Li²⁺ in a spherical cavity with a screening cloud: local-energy bounds

In atomic units, H = −½∇² − 3/r + 2.25 − 0.1875r² acts in the 3D continuum region r < 2, with ψ = 0 at r = 2. The terms after the first two are the potential of a uniform cloud of charge −3 that fills the ball. Bound E, the lowest level with ℓ = 1, from both sides. Levels are counted within that sector.

Bounds, including intermediate ones, are rounded outwards (lower ones down, upper ones up). Gaps and shortfalls come from the printed numbers.

The terms 2.25 − 0.1875r² are at least 1.5. Removing the wall at r = 2 lowers every level, to the Coulomb level n = 1 + 1 = 2, so E ≥ −3²/(2·2²) + 1.5 = 0.3750. A share 0.67 of the kinetic energy holds −3/r above its level n = 2, −1.125/0.67. The other 0.33 sees the empty cavity, whose lowest level exceeds 2.523, so E ≥ 0.33·2.523 − 1.125/0.67 + 1.5 ≥ 0.6534. The tangent 3/r ≤ 1/r² + 9/4 turns the empty cavity's Bessel order 3/2 into 1/2. That function's first positive zero exceeds 3.141, so E ≥ 3.141²/8 − 9/4 + 1.5 ≥ 0.4832.

Put r = 2x and write the radial function as r f(x). On 0 < x < 1,
  Hf = [−x f″ − 4f′ − (12 − 18x + 6x³)f]/(8x).
The boundary condition is f(1) = 0. If f > 0 inside, E lies between the extremes of the local energy e = Hf/f (Barta). For e to stay finite, f needs f′(0) = −3f(0) (the cusp) and f″(1) = −4f′(1).

For f = a₀ + a₁x + a₂x² + a₃x³ that means 3a₀ + a₁ = 0, a₀ + a₁ + a₂ + a₃ = 0 and 2a₁ + 5a₂ + 9a₃ = 0, so f = 1 − 3x + 3x² − x³ = (1 − x)(1 − 2x + x²). It has a multiple zero at an end, and gives no two-sided bound.

Degree 4 allows:
  f = (1 − x)(8 − 16x + 13x² − 4x³) = 8 − 24x + 29x² − 17x³ + 4x⁴,
  f′ = −24 + 58x − 51x² + 16x³,
  f″ = 58 − 102x + 48x²,
  8x·Hf = 142x − 474x² + 566x³ − 210x⁴ − 102x⁵ + 102x⁶ − 24x⁷,
  e = (71 − 166x + 117x² + 12x³ − 39x⁴ + 12x⁵)/(32 − 64x + 52x² − 16x³).
Expand both polynomials in x^j(1 − x)^(5 − j):
j | numerator | denominator | ratio
0 | 71 | 32 | 2.22
1 | 189 | 96 | 1.97
2 | 163 | 116 | 1.41
3 | 77 | 76 | 1.01
4 | 27 | 28 | 0.96
5 | 7 | 4 | 1.75
The denominators are positive, so f has no other zero and e is a weighted mean of the ratios. Rows 4 and 0 prove 0.96 ≤ E ≤ 2.22.

Degree 7 does better:
  f = (1 − x)(194 − 388x + 423x² − 308x³ + 145x⁴ − 42x⁵ + 6x⁶) = 194 − 582x + 811x² − 731x³ + 453x⁴ − 187x⁵ + 48x⁶ − 6x⁷,
  f′ = −582 + 1622x − 2193x² + 1812x³ − 935x⁴ + 288x⁵ − 42x⁶,
  f″ = 1622 − 4386x + 5436x² − 3740x³ + 1440x⁴ − 252x⁵,
  8x·Hf = 2366x − 7050x² + 9522x³ − 7622x⁴ + 2940x⁵ + 864x⁶ − 1782x⁷ + 1014x⁸ − 288x⁹ + 36x¹⁰,
  e = (1183 − 2342x + 2419x² − 1392x³ + 78x⁴ + 510x⁵ − 381x⁶ + 126x⁷ − 18x⁸)/(776 − 1552x + 1692x² − 1232x³ + 580x⁴ − 168x⁵ + 24x⁶).
Expand both polynomials in x^j(1 − x)^(8 − j):
j | numerator | denominator | ratio
0 | 1183 | 776 | 1.52448
1 | 7122 | 4656 | 1.52964
2 | 19149 | 12556 | 1.52509
3 | 30188 | 19784 | 1.52588
4 | 30243 | 19800 | 1.52742
5 | 19560 | 12808 | 1.52717
6 | 7924 | 5196 | 1.52502
7 | 1830 | 1200 | 1.52500
8 | 183 | 120 | 1.52500
Rows 0 and 1 prove 1.52448 ≤ E ≤ 1.52964. Subdivision sharpens that to 1.52448 ≤ E ≤ 1.52678, with e least at x = 0.

The next level in the sector is Δ ≈ 4.26 higher. Polynomials fitted to flatten e about a numerical solution's energy, checked exactly, give:
degree | lower | upper | gap/Δ | seconds
5 | 1.46 | 1.61 | 0.035 | 0.008
7 | 1.5258 | 1.5269 | 2.6e-4 | 0.008
9 | 1.526343 | 1.526402 | 1.4e-5 | 0.01
11 | 1.52637221 | 1.52637261 | 9.4e-8 | 0.02

At E ≈ 1.5264 the eigenfunction's series begins 1 − 3x + 4.18x² − 3.75x³ + 2.26x⁴ − 0.770x⁵, and f/194 begins 1 − 3x + 4.18x² − 3.77x³ + 2.34x⁴ − 0.964x⁵. The printed f of degree 7 has ⟨r⟩ ≈ 1.049, against 1.049 for the eigenfunction (both uncertified). Its bounds are 5.4e-4 Δ apart, while its mean energy is only 4.9e-9 Δ above E (from unrounded values). The comparison bounds fall short of the best upper bound by 0.27 Δ (free atom), 0.20 Δ (shared kinetic energy) and 0.24 Δ (inverse-square tangent).

Local-energy bounds on the same level with ∂ψ/∂r = −σψ at r = 2:
σ | lower | upper
0 | 0.2524 | 0.2525
0.5 | 0.5601 | 0.5602
5 | 1.2775 | 1.2776
∞ (ψ = 0) | 1.5263 | 1.5264